Moment hierarchy for the spin-1/2 Heisenberg model on a modulated triangular lattice, J = (1, 1, 0.2, −1)

Spins 1/2 sit on an infinite triangular lattice with a periodic pattern of couplings. Its 2D cell has four sites (A1 to A4), and A3(1,1) is A3 shifted by (1,1) cells. Each cell's twelve bonds form four symmetry classes:
class 1, J₁ = 1: A1–A4, A2–A3(1,1) (making dimers)
class 2, J₂ = 1: A1–A2, A1–A2(−1,0), A3–A4, A3–A4(−1,0) (making chains)
class 3, J₃ = 0.2: A1–A4(−1,0), A2–A3(0,1) (making dimers)
class 4, J₄ = −1: A1–A3, A1–A3(0,1), A2–A4, A2–A4(0,1) (making chains)
H = Σ J Sᵢ·Sⱼ counts each bond once, with ħ = 1. Bound the ground-state energy per site, e.

Bounds and proved ranges are rounded outwards (lower ends down, upper ends up), and a tiny safety margin can shift even round values. Gaps and percentages come from the printed numbers.

Let c₁, c₂, c₃, c₄ be the means of ⟨S·S⟩ over each class. Then e = 0.5 c₁ + c₂ + 0.1 c₃ − c₄. Adding angular momenta shows −c₄ ≥ −1/4 on a bond, c₁ + 2c₂ ≥ −5/4 on a three-arm star (A1, A2, A4, A2(−1,0)) and c₁ + 2c₂ + c₃ ≥ −3/2 on a four-arm star (A1, A2, A4, A2(−1,0), A4(−1,0)). Multiplying by 1, 0.4 and 0.1 and summing gives e ≥ −0.9000.

Any state bounds e from above. These repeat a unit along the given cell vectors, perhaps with commuting or disjoint gates on top, so that interval arithmetic can evaluate them on the infinite lattice.
optimized unit | repeated by | e ≤
four unentangled spins | (1,0) (0,1) | −0.65 + 10⁻⁶
four spins with 12 commuting gates exp(−iθSᶻSᶻ), one a bond, in local axes | (1,0) (0,1) | −0.7498
one 16-site cluster | (2,1) (0,2) | −0.7319
one 16-site cluster joined by three 4-site gates | (2,1) (0,2) | −0.7608

The matrix ⟨P†Q⟩ over any list of operators is positive semidefinite in every state. A ground state averaged over symmetries keeps its energy, so entries can be equated under translations and 4 point operations, and many vanish or coincide by spin symmetries and time reversal. Optimizing over the remaining entries, or moments, is a semidefinite program, whose dual certificate is verified in interval arithmetic. The list is centred on A1, with 1 included, and reach is the sum of an operator's sites' distances from the centre, in bonds. For example, with A1, A4, A2 as sites 0 to 2, the matrix's real part, summed over components, includes
P \ Q | S₀ | S₁ | S₂ | iS₀×S₁ | iS₀×S₂
S₀ | 3/4 | c₁ | c₂ | −c₁ | −c₂
S₁ | c₁ | 3/4 | c₄ | c₁ | 0
S₂ | c₂ | c₄ | 3/4 | 0 | c₂
iS₀×S₁ | −c₁ | c₁ | 0 | 3/8 − (1/2)c₁ | (1/2)c₄
iS₀×S₂ | −c₂ | 0 | c₂ | (1/2)c₄ | 3/8 − (1/2)c₂

rung | operators added (how many) | moments | e ≥ | relative gap to −0.7608 | uncertified c₁, c₂, c₃, c₄ | seconds
1 | Sᵢ to reach 1 (7) | 11 | −1.9501 | 156% | −0.75, −0.75, −0.75, 0.75 | <0.1
2 | Sᵢ to reach 3 (37) | 78 | −1.9501 | 156% | −0.75, −0.75, −0.75, 0.75 | <0.1
3 | Sᵢ·Sⱼ on bonds to reach 3 (30) | 204 | −0.9445 | 24% | −0.43, −0.46, −0.32, 0.24 | <0.1
4 | Sᵢ×Sⱼ on bonds to reach 3 (30) | 444 | −0.8140 | 7.0% | −0.39, −0.37, −0.25, 0.23 | 0.2
5 | rank-2 SᵢSⱼ on bonds to reach 3 (30) | 444 | −0.8140 | 7.0% | −0.39, −0.37, −0.25, 0.23 | 0.2
6 | products of spins two steps apart to reach 2 (63) | 1026 | −0.8016 | 5.4% | −0.38, −0.36, −0.25, 0.22 | 0.8
7 | three-spin products to reach 2 (60) | 1368 | −0.7978 | 4.9% | −0.37, −0.36, −0.25, 0.22 | 2
8 | Sᵢ to reach 5 (91); Sᵢ×Sⱼ on bonds to reach 5 (72) | 4447 | −0.7900 | 3.8% | −0.37, −0.36, −0.25, 0.22 | 23
Rank 2 is the symmetric traceless part of the tensor product, and pairs two steps apart get all three products. Three-spin products live on connected triples, as Sᵢ(Sⱼ·Sₖ) and Sᵢ·(Sⱼ×Sₖ). The levels of a three-arm star require c₁ + 2c₂ ≥ −1.25, but rungs 1, 2 and 3 have −2.25, −2.25 and −1.35. Rung 4 has −1.13.

Starting from rung 7's −0.7978, each group of operators is either dropped or extended by one shell, and the extensions' gains were used to choose rung 8:
operators | e ≥ if dropped | next reach (how many) | moments | e ≥ if extended
Sᵢ | −0.8088 | 4 (61) | 2234 | −0.7944
Sᵢ·Sⱼ on bonds | −0.7981 | 4 (42) | 1532 | −0.7978
Sᵢ×Sⱼ on bonds | −0.8050 | 4 (42) | 1696 | −0.7970
rank-2 SᵢSⱼ on bonds | −0.7978 | 4 (42) | 1860 | −0.7978
products of spins two steps apart | −0.8049 | 3 (135) | 2379 | −0.7965
three-spin products | −0.8016 | 3 (156) | 2603 | −0.7954
Dropping Sᵢ costs most, 0.011 or 30% of that rung's gap. Of the extensions that were run, that of Sᵢ gains most, 0.0034 or 9.2% of that rung's gap. Adding Sᵢ·Sⱼ on bonds gained 1.0056 at first, but only 0.0003 of that is lost by dropping them now.

Rung 8 raises the −0.9000 worked out above to −0.7900, with a separate certificate that isn't printed. So −0.7900 ≤ e ≤ −0.7608, which is 0.1108 to 0.1400 below the unentangled state's −0.65. Quantum Monte Carlo on 896 sites at temperature 1/40 gives an uncertified −0.7719 ± 0.0002, 62% of the way from the lower bound to the upper. Minimizing and maximizing a mean under rung 7 and e ≤ −0.7608 bounds it too.
symmetry-averaged mean | rung 8, uncertified | best trial state | proved range
c₁ | −0.369 | −0.354 | −0.509 to −0.231
c₂ | −0.358 | −0.341 | −0.424 to −0.276
c₃ | −0.248 | −0.224 | not run
c₄ | 0.223 | 0.220 | 0.173 to 0.248
S·S on A1–A1(1,0) (2 steps) | 0.211 | not run | ≥ 0.098
S·S on A1–A2(0,−1) (2 steps) | −0.213 | not run | −0.315 to −0.086
S·S on A1–A2(1,0) (3 steps) | −0.195 | not run | −0.359 to 0.059
S·S on A1–A2(0,1) (3 steps) | −0.194 | not run | not run
S·S on A1–A1(2,0) (4 steps) | 0.186 | not run | not run

At other values of J₄, rung 7 and a state with commuting gates, its repeating unit and angles chosen afresh for each row, give these bounds, beside the rung's uncertified means:
J₄ | e ≥ | e ≤ | relative gap | c₁ | c₂ | c₃ | c₄ | S·S on A1–A1(1,0)
−1.75 | −0.9702 | −0.9203 | 5.4% | −0.36 | −0.35 | −0.27 | 0.23 | 0.22
−1.5 | −0.9120 | −0.8628 | 5.7% | −0.37 | −0.36 | −0.26 | 0.23 | 0.22
−1.25 | −0.8545 | −0.8059 | 6.0% | −0.37 | −0.36 | −0.26 | 0.23 | 0.22
−0.75 | −0.7422 | −0.6947 | 6.8% | −0.38 | −0.37 | −0.24 | 0.22 | 0.21
−0.5 | −0.6882 | −0.6406 | 7.4% | −0.38 | −0.37 | −0.23 | 0.21 | 0.21
0 | −0.5877 | −0.5371 | 9.4% | −0.37 | −0.38 | −0.20 | 0.19 | 0.20